The valence population of Ga in GaCl from energy bounds alone

GaCl has a bond of 2.24 Å, with z pointing from Ga to Cl. Ĥ is the Coulomb Hamiltonian of 10 electrons (38 more are frozen) in 8 orbitals: 10σ² 11σ² 5π⁴ 12σ² of Hartree–Fock (RHF) in cc-pVTZ, and the 3 virtual combinations closest to the STO-3G space. Its rounded integrals define a finite-basis problem, not the continuum one. Energies are in mEh, with totals counted from E(RHF) = −2382.880 Eh. The Fock levels are 10σ −1042 (90% on Cl), 11σ −538 (59% on Cl), 5π −441 (96% on Cl), 12σ −353 (74% on Ga), 6π 112 (96% on Ga) and 13σ 274 (78% on Ga). Percentages are uncertified weights of orbitals on atoms and, below, of vectors in excitations i → a of the RHF determinant (only the largest are listed).

ψ is the lowest of 328 ¹A₁ states (in C₂v), and A is the valence population of Ga, the number of electrons in its atomic orbitals. Operators are projected on these states. Atomic orbitals are the valence STO-3G functions, projected on the active orbitals and Löwdin-orthogonalized. Enclose ⟨A⟩ in ψ from the concavity of the lowest energy of Ĥ + λA, using a sharp floor under the second level and these trial states, found anew at each λ in fixed orbitals: configuration interaction truncated by excitation rank. Bounds are rounded outwards. Widths are taken from the printed bounds; other table entries, intermediate steps and diagnostics use unrounded values.

As exceptions, the worked example's bounds on ⟨A⟩, its δ, each λ* and ratios quoted in the text come from the printed numbers. The Ritz bound U is rounded up, and Temple's L down.

Shell by shell, RHF gives 2×0.0742 (10σ) + 2×0.4121 (11σ) + 4×0.0410 (5π) + 2×0.7392 (12σ) ≈ 2.615. A's spectrum lies between A₋ = 2 and A₊ = 8. With ψ as a trial state, the lowest ¹A₁ level of Ĥ + λ(A − 2.61) obeys E₀(λ) ≤ E₀(0) + λ(⟨A⟩ − 2.61). So ⟨A⟩ is enclosed by a Ritz bound U ≥ E₀(0) and Temple's L = E − σ²/(β − E) ≤ E₀(±λ), where E and σ are a trial state's mean energy and spread. β is the second level (at λ = 0, 88% 5π → 6π) rounded down, and is proved by an untimed Cholesky factorization after lifting the lowest state. λ is in mEh.

CISDT (127 functions) has U = −33.60. At λ = 50, L = −33.299 − 24.650²/(288 + 33.299) ≈ −35.2, so ⟨A⟩ ≥ 2.61 + (−35.19 + 33.60)/50 ≈ 2.57. At λ = −50, L = −38.165 − 29.371²/(222 + 38.165) ≈ −41.49, so ⟨A⟩ ≤ 2.61 + (−33.60 + 41.49)/50 ≈ 2.77.
λ | E | σ | β | L | ⟨A⟩
−200 | −81.69 | 33.3 | 110 | −87.48 | ≤ 2.88
−100 | −47.42 | 31.1 | 187 | −51.55 | ≤ 2.79
−50 | −38.17 | 29.4 | 222 | −41.49 | ≤ 2.77
−20 | −34.90 | 28.1 | 243 | −37.75 | ≤ 2.82
−10 | −34.16 | 27.7 | 249 | −36.88 | ≤ 2.94
0 | −33.61 | 27.2 | 256 | −36.17 | –
10 | −33.22 | 26.7 | 262 | −35.65 | ≥ 2.40
20 | −33.00 | 26.2 | 269 | −35.29 | ≥ 2.52
50 | −33.30 | 24.6 | 288 | −35.19 | ≥ 2.57
100 | −36.78 | 21.7 | 318 | −38.11 | ≥ 2.56
200 | −53.30 | 15.4 | 375 | −53.86 | ≥ 2.50

Summed over excited states, the uncertified curvature −E₀″(0) is χ = 2×0.225²/308 (79% 5π → 6π) + 2×0.358²/440 (85% 12σ → 13σ) + 2×0.392²/542 (69% 11σ → 13σ) + 2×0.244²/983 (53% 10σ → 13σ) + … ≈ 0.00170. If the uncertainty δ = U − L(0) = 2.57 and χ stayed constant, ±λ would give a width of 2δ/λ + χλ, which is least, 0.19, at λ* = √(5.14/0.00170) ≈ 55. Of the actual 0.20, rounding aside, about 46% comes from the errors of L, 45% from curvature and the rest from the error of U. Upper bounds E cannot replace L: doing so at λ = ±1 would claim [2.65628, 2.65798], and miss the true 2.65881.

For each trial space, trying round λ in a range set by λ*, the excitation gap and A's spread, and with the width in units of 0.0438, the distance from RHF's 2.6150 to the uncertified true 2.6588:
trial | dimension | ms each | δ | λ* | best λ tried | lower | upper | width
RHF | 1 | <0.1 | 110 | 360 | 200, −100 | A₋ | 4.4 | 55
CISD | 44 | 0.2 | 6.7 | 89 | ±100 | 2.51 | 2.85 | 7.8
CISDT | 127 | 0.5 | 2.6 | 55 | ±50 | 2.57 | 2.77 | 4.6
CISDTQ | 251 | 2 | 0.083 | 9.9 | ±10 | 2.641 | 2.676 | 0.80
CISDTQ5 | 309 | 3 | 0.00074 | 0.93 | ±1 | 2.6572 | 2.6605 | 0.075

From CISDT to CISDTQ5, δ shrinks 3500-fold and the width 61-fold. The RHF value, 2.61496, is first excluded by CISDTQ, and CISDTQ5 proves that correlation in this space raises ⟨A⟩ by 0.0422 to 0.0456. The net charge on Ga, 3 − ⟨A⟩, lies in [0.3395, 0.3428]. Of the uncertified shift, 0.0438, changes of occupation (chiefly 11σ −0.023, 5π −0.010, 12σ −0.061, 6π +0.075 and 13σ +0.019) supply 0.0324. The other 0.0114 is off-diagonal, A_pq times the density matrix, with its largest terms from 5π–6π (4×0.198×0.0304 ≈ 0.024), 11σ–12σ (2×0.376×(−0.0258) ≈ −0.019) and 11σ–13σ (2×0.282×0.0258 ≈ 0.015).

Varying Ga–Cl, with new orbitals but λ kept near its best value above, CISDTQ5 gives:
Ga–Cl | RHF value | β − U | δ | λ | lower | upper
1.90 Å | 2.81 | 351 | 0.0025 | ±2 | 2.8450 | 2.8511
2.24 Å | 2.615 | 290 | 0.00074 | ±1 | 2.6572 | 2.6605
2.60 Å | 2.442 | 239 | 0.00018 | ±0.5 | 2.4887 | 2.4904
3.00 Å | 2.297 | 200 | 0.00029 | ±0.5 | 2.3403 | 2.3425
3.60 Å | 2.157 | 165 | 7.0×10⁻⁵ | ±0.5 | 2.1800 | 2.1813

So ⟨A⟩ falls at each step from 1.90 Å to 3.60 Å.